Density-matrix bounds for BCP as the B–C bond stretches, (6e, 6o)

The model geometry is linear, with these bond lengths in Å: B–C 1.54; C–P 1.56. From there B–C is set to r = 1.3, 1.54, 1.8, 2.2, 2.6, 3.1 and 3.9 Å, the pieces moving rigidly. At each point H is the Coulomb Hamiltonian of 6 electrons in the 6 natural orbitals of a ¹A₁ CASSCF/cc-pVDZ solution, with 10 inner orbitals (7 a₁, 2 b₁, 1 b₂) kept full. This finite model is defined by its integrals in double precision, and its lower bounds say nothing about the continuum.

Orbitals at 1.54 Å (C2v labels; main atomic weights):
1 (b₂): π(C–P); C 2p 50%, P 3p 44%
2 (a₁): σ(B–C); C 2p 41%, B 2p 24%, C 2s 20%
3 (a₁): σ on B; B 2s 69%, B 2p 29%
4 (b₁), 5 (b₂): B 2pπ
6 (a₁): σ*(B–C); B 2p 41%, C 2s 21%, C 2p 17%

E(r) is H's lowest singlet eigenvalue, in millihartree (mEh) from −403.136 hartree. The correlation energy will mean its depth below the restricted Hartree–Fock solution of H that is reached from Φ, the closed-shell determinant of these orbitals with most weight in that state. How do the lower bounds hold up along this path, and do MP2 or coupled cluster fall below them?

Energy bounds are rounded outwards (lower ones down, upper ones up), and MP2, CCSD and CCSD(T) energies towards E. The bounds' gaps, and the percentages that follow, come from the printed numbers.

⟨H⟩ is linear in the one- and two-electron density matrices (the moments), so its minimum under conditions that every state obeys is a lower bound, here certified in interval arithmetic. The minimizing moments are called the optimum. With annihilators a, occupations n = a†a and their total N, ⟨B†B⟩ ≥ 0 for any linear combination B of monomials aa (D), a†a† (Q) or a†a (G). For aaa (T1) or a†aa (T2), the three-electron terms cancel in ⟨B†B + BB†⟩ ≥ 0. The moments are spin-invariant, and obey the sum rules ⟨X(N − 6)⟩ = ⟨XS_z⟩ = 0 for X = 1 or a†a.

Full CI gives the trial state Ψ (¹A₁), which is numerically exact, so the gaps below are the lower bounds' own slack.
r | natural occupations | weight of Φ | correlation energy | E ≤
1.3 Å | 2.00 1.99 1.86 0.07 0.07 0.01 | 0.93 | 44.1 | 3.027
1.54 Å | 2.00 1.99 1.86 0.07 0.07 0.01 | 0.92 | 50.2 | −50.529
1.8 Å | 2.00 1.98 1.86 0.07 0.07 0.02 | 0.92 | 56.7 | −38.075
2.2 Å | 2.00 1.95 1.86 0.07 0.07 0.06 | 0.91 | 66.0 | 9.400
2.6 Å | 2.00 1.91 1.85 0.11 0.06 0.06 | 0.88 | 75.4 | 53.147
3.1 Å | 2.00 1.89 1.73 0.26 0.06 0.06 | 0.82 | 94.0 | 92.181
3.9 Å | 2.00 1.89 1.32 0.68 0.05 0.05 | 0.62 | 146 | 116.021

Lower bounds, with each gap as a share of the correlation energy:
r | DQ | DQG | DQG+T1 | DQG+T1+T2
1.3 Å | −28.4 (71%) | 1.169 (4.2%) | 2.585 (1.0%) | 3.011 (0.036%)
1.54 Å | −86.8 (72%) | −52.529 (4.0%) | −51.045 (1.0%) | −50.547 (0.036%)
1.8 Å | −82.8 (79%) | −40.76 (4.7%) | −38.789 (1.3%) | −38.095 (0.035%)
2.2 Å | −55.2 (98%) | 5.17 (6.4%) | 8.305 (1.7%) | 9.376 (0.036%)
2.6 Å | −93.6 (195%) | 48.09 (6.7%) | 51.573 (2.1%) | 53.123 (0.032%)
3.1 Å | −161 (269%) | 87.25 (5.2%) | 89.66 (2.7%) | 92.162 (0.020%)
3.9 Å | −189 (209%) | 111.23 (3.3%) | 112.58 (2.4%) | 116.015 (0.0041%)
mean seconds | 0.04 | 0.07 | 0.1 | 0.4

Next is the DQG optimum, uncertified. An eigenvalue is the least value of a condition's mean square over B with coefficients of norm 1 (– if above −10⁻⁵).
r | DQG gap | largest difference from Ψ's occupations | T1 eigenvalue | T2 eigenvalue | gap closed by T1
1.3 Å | 1.858 | 0.0029 | −0.0033 | −0.0047 | 76%
1.54 Å | 2.00 | 0.0032 | −0.0036 | −0.0061 | 74%
1.8 Å | 2.685 | 0.0055 | −0.0046 | −0.0076 | 73%
2.2 Å | 4.23 | 0.016 | −0.0078 | −0.013 | 74%
2.6 Å | 5.057 | 0.025 | −0.011 | −0.017 | 69%
3.1 Å | 4.931 | 0.029 | −0.013 | −0.022 | 49%
3.9 Å | 4.791 | 0.041 | −0.020 | −0.042 | 28%

At 1.54 Å, Ψ has the leading weights |222000⟩ 0.924, |220200⟩ 0.035, |220020⟩ 0.033 (digits are occupations of that point's natural orbitals, in order). The DQG optimum violates T1, for example on orbitals 3 [σ on B] and 4, 5 [B 2pπ]. Take B₁ = a₅↓a₅↑a₄↑ and B₂ = a₄↑a₃↓a₃↑ (braces are anticommutators).
rounded mean of | Ψ | DQG
{B₁†, B₁} = n₄↑n₅↑n₅↓ + (1−n₄↑)(1−n₅↑)(1−n₅↓) = 1 − n₄↑ − n₅↑ − n₅↓ + n₄↑n₅↑ + n₄↑n₅↓ + n₅↑n₅↓ | 0.9291 | 0.9302
{B₂†, B₂} = n₃↑n₃↓n₄↑ + (1−n₃↑)(1−n₃↓)(1−n₄↑) | 0.0337 | 0.0319
{B₁†, B₂} = [n₄↑ + (1−n₄↑)]a†₅↑a†₅↓a₃↓a₃↑ = a†₅↑a†₅↓a₃↓a₃↑ | −0.1764 | −0.1769
In the last column the cross term's size exceeds the Cauchy–Schwarz limit √(0.9302×0.0319) = 0.1723. For B = B₁ + 5B₂, ⟨B†B + BB†⟩ = 0.9302 + 25×0.0319 − 10×0.1769 = −0.0413, against 0.0076 in Ψ. Alone, this 2×2 block gives E ≥ −52.360, closing 8.5% of the gap.

That optimum also violates T2, for example on orbitals 2 [σ(B–C)], 3 [σ on B] and 6 [σ*(B–C)]. Take B₁ = a†₆↓a₃↓a₂↑ and B₂ = a†₃↑a₆↑a₂↑.
rounded mean of | Ψ | DQG
{B₁†, B₁} = n₂↑n₃↓(1−n₆↓) + (1−n₂↑)(1−n₃↓)n₆↓ = n₆↓ + n₂↑n₃↓ − n₂↑n₆↓ − n₃↓n₆↓ | 0.9252 | 0.9305
{B₂†, B₂} = n₂↑(1−n₃↑)n₆↑ + (1−n₂↑)n₃↑(1−n₆↑) | 0.0006 | −0.0002
{B₁†, B₂} = [n₂↑ + (1−n₂↑)]a†₃↑a†₃↓a₆↓a₆↑ = a†₃↑a†₃↓a₆↓a₆↑ | −0.0131 | −0.0272
The last column's −0.0002 for B₂ is already impossible, and the cross term makes it worse. For B = B₁ + 21B₂, ⟨B†B + BB†⟩ = 0.9305 − 441×0.0002 − 42×0.0272 = −0.3001, against 0.6396 in Ψ. Alone, this 2×2 block gives E ≥ −52.447, closing 4.1% of the gap.

At 2.6 Å, where the DQG gap is largest in mEh, Ψ has the leading weights |222000⟩ 0.882, |220002⟩ 0.018, |220200⟩ 0.018. The DQG optimum violates T1, for example on orbitals 2 [σ(B–C)] and 3, 4 [σ*(B–C)]. Take B₁ = a₃↓a₃↑a₂↑, B₂ = a₄↓a₄↑a₃↑ and B₃ = a₄↓a₄↑a₂↑.
rounded mean of | Ψ | DQG
{B₁†, B₁} = n₂↑n₃↑n₃↓ + (1−n₂↑)(1−n₃↑)(1−n₃↓) = 1 − n₂↑ − n₃↑ − n₃↓ + n₂↑n₃↑ + n₂↑n₃↓ + n₃↑n₃↓ | 0.886 | 0.883
{B₂†, B₂} = n₃↑n₄↑n₄↓ + (1−n₃↑)(1−n₄↑)(1−n₄↓) | 0.072 | 0.082
{B₃†, B₃} = n₂↑n₄↑n₄↓ + (1−n₂↑)(1−n₄↑)(1−n₄↓) | 0.040 | 0.032
{B₁†, B₂} = −[n₃↑ + (1−n₃↑)]a†₂↑a†₃↓a₄↓a₄↑ = −a†₂↑a†₃↓a₄↓a₄↑ | 0.093 | 0.067
{B₁†, B₃} = [n₂↑ + (1−n₂↑)]a†₃↑a†₃↓a₄↓a₄↑ = a†₃↑a†₃↓a₄↓a₄↑ | −0.128 | −0.146
{B₂†, B₃} = [n₄↑n₄↓ − (1−n₄↑)(1−n₄↓)]a†₃↑a₂↑ = −(1 − n₄↑ − n₄↓)a†₃↑a₂↑ | −0.050 | −0.046
For B = B₁ + 3B₂ + 6B₃, the last column gives ⟨B†B + BB†⟩ = 0.883 + 9×0.082 + 36×0.032 + 6×0.067 − 12×0.146 − 36×0.046 = −0.233, against 0.196 in Ψ. Alone, this 3×3 block gives E ≥ 48.68, closing 12% of the gap.

That optimum also violates T2, for example on orbitals 2 [σ(B–C)] and 3, 4 [σ*(B–C)]. Take B₁ = a†₄↓a₃↑a₂↑ and B₂ = a†₃↓a₄↑a₂↑.
rounded mean of | Ψ | DQG
{B₁†, B₁} = n₂↑n₃↑(1−n₄↓) + (1−n₂↑)(1−n₃↑)n₄↓ = n₄↓ + n₂↑n₃↑ − n₂↑n₄↓ − n₃↑n₄↓ | 0.885 | 0.884
{B₂†, B₂} = n₂↑(1−n₃↓)n₄↑ + (1−n₂↑)n₃↓(1−n₄↑) | 0.021 | 0.018
{B₁†, B₂} = −[n₂↑ + (1−n₂↑)]a†₃↑a†₃↓a₄↓a₄↑ = −a†₃↑a†₃↓a₄↓a₄↑ | 0.128 | 0.146
In the last column the cross term's size exceeds the Cauchy–Schwarz limit √(0.884×0.018) = 0.126. For B = B₁ − 5B₂, ⟨B†B + BB†⟩ = 0.884 + 25×0.018 − 10×0.146 = −0.126, against 0.130 in Ψ. Alone, this 2×2 block gives E ≥ 48.39, closing 5.9% of the gap.

At 3.9 Å, Ψ has the leading weights |222000⟩ 0.622, |220200⟩ 0.323, |202020⟩ 0.018. The DQG optimum violates T1, for example on orbitals 3 [σ(B–C)] and 4 [σ*(B–C)]. Take B₁ = a₄↓a₄↑a₃↑ and B₂ = a₄↑a₃↓a₃↑.
rounded mean of | Ψ | DQG
{B₁†, B₁} = n₃↑n₄↑n₄↓ + (1−n₃↑)(1−n₄↑)(1−n₄↓) = 1 − n₃↑ − n₄↑ − n₄↓ + n₃↑n₄↑ + n₃↑n₄↓ + n₄↑n₄↓ | 0.001 | 0.032
{B₂†, B₂} = n₃↑n₃↓n₄↑ + (1−n₃↑)(1−n₃↓)(1−n₄↑) | 0.000 | 0.012
{B₁†, B₂} = −[n₃↑n₄↑ − (1−n₃↑)(1−n₄↑)]a†₄↓a₃↓ = (1 − n₃↑ − n₄↑)a†₄↓a₃↓ | 0.000 | −0.027
In the last column the cross term's size exceeds the Cauchy–Schwarz limit √(0.032×0.012) = 0.020. For B = B₁ + B₂, ⟨B†B + BB†⟩ = 0.032 + 0.012 − 2×0.027 = −0.010, against 0.001 in Ψ. Alone, this 2×2 block, the better of two tried, gives E ≥ 111.48, closing 5.2% of the gap.

MP2, CCSD (iterated from the CISD amplitudes) and CCSD(T) are floating-point values for the same H, on the restricted Hartree–Fock solution that Φ relaxes to. A value below a lower bound is marked with the first rung that shows it. Unmarked values lie above E.
r | HOMO–LUMO gap (hartree) | MP2 | CCSD | CCSD(T)
1.3 Å | 0.51 | 24.2 | 3.179 | 3.089
1.54 Å | 0.53 | −26.8 | −50.395 | −50.477
1.8 Å | 0.53 | −11.5 | −37.87 | −37.989
2.2 Å | 0.46 | 40.2 | 9.79 | 9.574
2.6 Å | 0.39 | 88.5 | 53.62 | 53.35
3.1 Å | 0.34 | 137.0 | 92.42 | 92.243
3.9 Å | 0.21 | 183.2 | 115.79 < DQG+T1+T2 | 116.039
CCSD is below this H's exact energy at 3.9 Å, by at least 116.015 − 115.79 = 0.225 mEh (0.15% of the correlation energy).

One point's lower bound and another's upper bound enclose E(3.9 Å) − E(1.54 Å), which the trial energies put at 166.55.
conditions | at least | at most | width over that
DQG | 111.23 − (−50.529) = 161.759 | 116.021 − (−52.529) = 168.55 | 4.1%
DQG+T1 | 112.58 − (−50.529) = 163.109 | 116.021 − (−51.045) = 167.066 | 2.4%
DQG+T1+T2 | 116.015 − (−50.529) = 166.544 | 116.021 − (−50.547) = 166.568 | 0.014%
DQG proves that 1.54 Å is the lowest of these points in this orbital space, whereas DQ cannot rule out 1.8 Å, 2.2 Å, 2.6 Å, 3.1 Å or 3.9 Å.